Is there a bond in the 12nπ state of LiH³⁺?

An electron in ℝ³ has H = −½Δ − 3/r_A − 1/r_B in atomic units, with A and B fixed R apart. In ξ = (r_A+r_B)/R and η = (r_B−r_A)/R, the level that becomes 12n in the united atom, 12nπ, has axial angular momentum m = 1, one node in ξ and 9 nodes in η. With its energy E(R), does W = E + 3/R have a well, or dip under its limit at infinite R?

Bounds are rounded outwards (lower ones down, upper ones up), with the well's depth rounded down and distances after "good to" up. The percentage comes from the printed numbers.

The levels 3pπ, 4dπ, … differ only in η nodes and never cross. At large R the first 9 go to A's n = 3 to 10 and B's n = 3, so 12nπ ends at −9/242 on A, with n = 11 and parabolic numbers n₁ = 1, n₂ = 8. There W ≈ −0.03719 + 2/R − 77/(2R²) − 3509/(3R³) (uncertified), which repels at long range through the charges 1 and 2 of the fragments.

With E = −2p²/R², 2r_Ar_B(H−E) is the sum of X = −∂(ξ²−1)∂ + 1/(ξ²−1) + p²(ξ²−1) − 4Rξ on ξ > 1 and Y = −∂(1−η²)∂ + 1/(1−η²) + p²(1−η²) − 2Rη on |η| < 1. X's second eigenvalue α and Y's tenth β grow with p and cancel at the level, so 12nπ lies above a trial energy exactly when α + β > 0 there. On Laguerre and Legendre series, X and Y are diagonal plus a sum of squares. Dropping the squares beyond a cut gives exact floors under α and β, and zeroing the coefficients beyond it gives ceilings.
An uncertified scan of the curve suggests three distances, and their energies the trial value W = −0.031227, where p² = 1.5R + 0.0156135R²:
R = 120, p² ≈ 404.83: α ≥ −364 and β ≥ 365, so α + β ≥ 1.
R = 130, p² ≈ 458.87: α ≤ −393.571 and β ≤ 393.563, so α + β ≤ −0.008.
R = 140, p² ≈ 516.02: α ≥ −423.883 and β ≥ 423.891, so α + β ≥ 0.008.
So W is under −0.031227 at 130 but above it at 120 and 140, and has a minimum between. Shorter cuts at N Laguerre and L Legendre terms show how many that takes:
N | L | W(120) ≥ | W(130) ≤ | W(140) ≥ | well? | time
3 | 19 | −0.0558864 | −0.0248708 | −0.0733726 | undecided | 30 ms
3 | 21 | −0.0428132 | −0.0275644 | −0.0564591 | undecided | 30 ms
3 | 24 | −0.0348963 | −0.0305085 | −0.0368457 | undecided | 30 ms
4 | 27 | −0.0311602 | −0.0312243 | −0.0312945 | undecided | 20 ms
5 | 30 | −0.0309478 | −0.0312290 | −0.0312258 | yes | 20 ms
6 | 33 | −0.0309444 | −0.0312291 | −0.0312249 | yes | 20 ms

Closer triples narrow it. W(124) is at least 0.00011 under W(122) and 2.0×10⁻⁶ under W(126). W(123.6) is at least 9.4×10⁻⁸ under W(123.4) and 1.8×10⁻⁷ under W(123.8). W(123.48) is at least 6.4×10⁻⁹ under W(123.46) and 1.2×10⁻⁹ under W(123.5). So a minimum lies within 0.02 of 123.48, where W ≤ −0.0312348.

Here are more enclosures along 12nπ. The kinetic energy T, and W's slope, which the virial theorem gives as −(W+T)/R from unrounded values, are uncertified.
R | E | W + 9/242 | T | slope
74 | [−0.06672, −0.06671] | [0.01101, 0.01103] | 0.0427 | −0.00022
99 | [−0.05930, −0.05929] | [0.00819, 0.00821] | 0.0382 | −9.3×10⁻⁵
124 | [−0.055428, −0.055427] | [0.005955, 0.005957] | 0.0311 | 1.1×10⁻⁶
151 | [−0.051092, −0.051091] | [0.005965, 0.005967] | 0.0312 | 4×10⁻⁹
200 | [−0.046231, −0.046230] | [0.005959, 0.005961] | 0.0313 | −1.7×10⁻⁷
310 | [−0.040920, −0.040919] | [0.005947, 0.005949] | 0.0313 | −6.0×10⁻⁸

To cover the gaps between these points, note that the product RE falls as R grows, with slope −T. So a floor under E at R keeps W ≥ −0.031245 inwards as far as (RE + 3)/(−0.031245):
E(151) ≥ −0.051092 gives RW ≥ −4.714892, good to 150.901.
E(150.901) ≥ −0.051105 gives RW ≥ −4.711795605, good to 150.802.
E(150.802) ≥ −0.051118 gives RW ≥ −4.708696636, good to 150.703.
E(150.703) ≥ −0.051131 gives RW ≥ −4.705595093, good to 150.604.
E(150.604) ≥ −0.051144 gives RW ≥ −4.702490976, good to 150.51.
E(150.51) ≥ −0.051156 gives RW ≥ −4.69948956, good to 150.41.
E(150.41) ≥ −0.05117 gives RW ≥ −4.6964797, good to 150.312.
E(150.312) ≥ −0.051183 gives RW ≥ −4.693419096, good to 150.214.
E(150.214) ≥ −0.051196 gives RW ≥ −4.690355944, good to 150.116.
E(150.116) ≥ −0.051209 gives RW ≥ −4.687290244, good to 150.018.
In all, 408 steps reach 0, the shortest 0.036 long at R = 124. W ≥ −0.031237 takes 847 steps (17 s).

So the least W for R ≤ 151 is in [−0.031237, −0.0312348], a gap of 20% of the depth 1.11×10⁻⁵ that comes next. Leaving the well outwards costs at least 1.11×10⁻⁵ hartree, as W(151) ≥ −0.0312237. Its bottom is at least 0.0059 above −9/242, so this well is only metastable.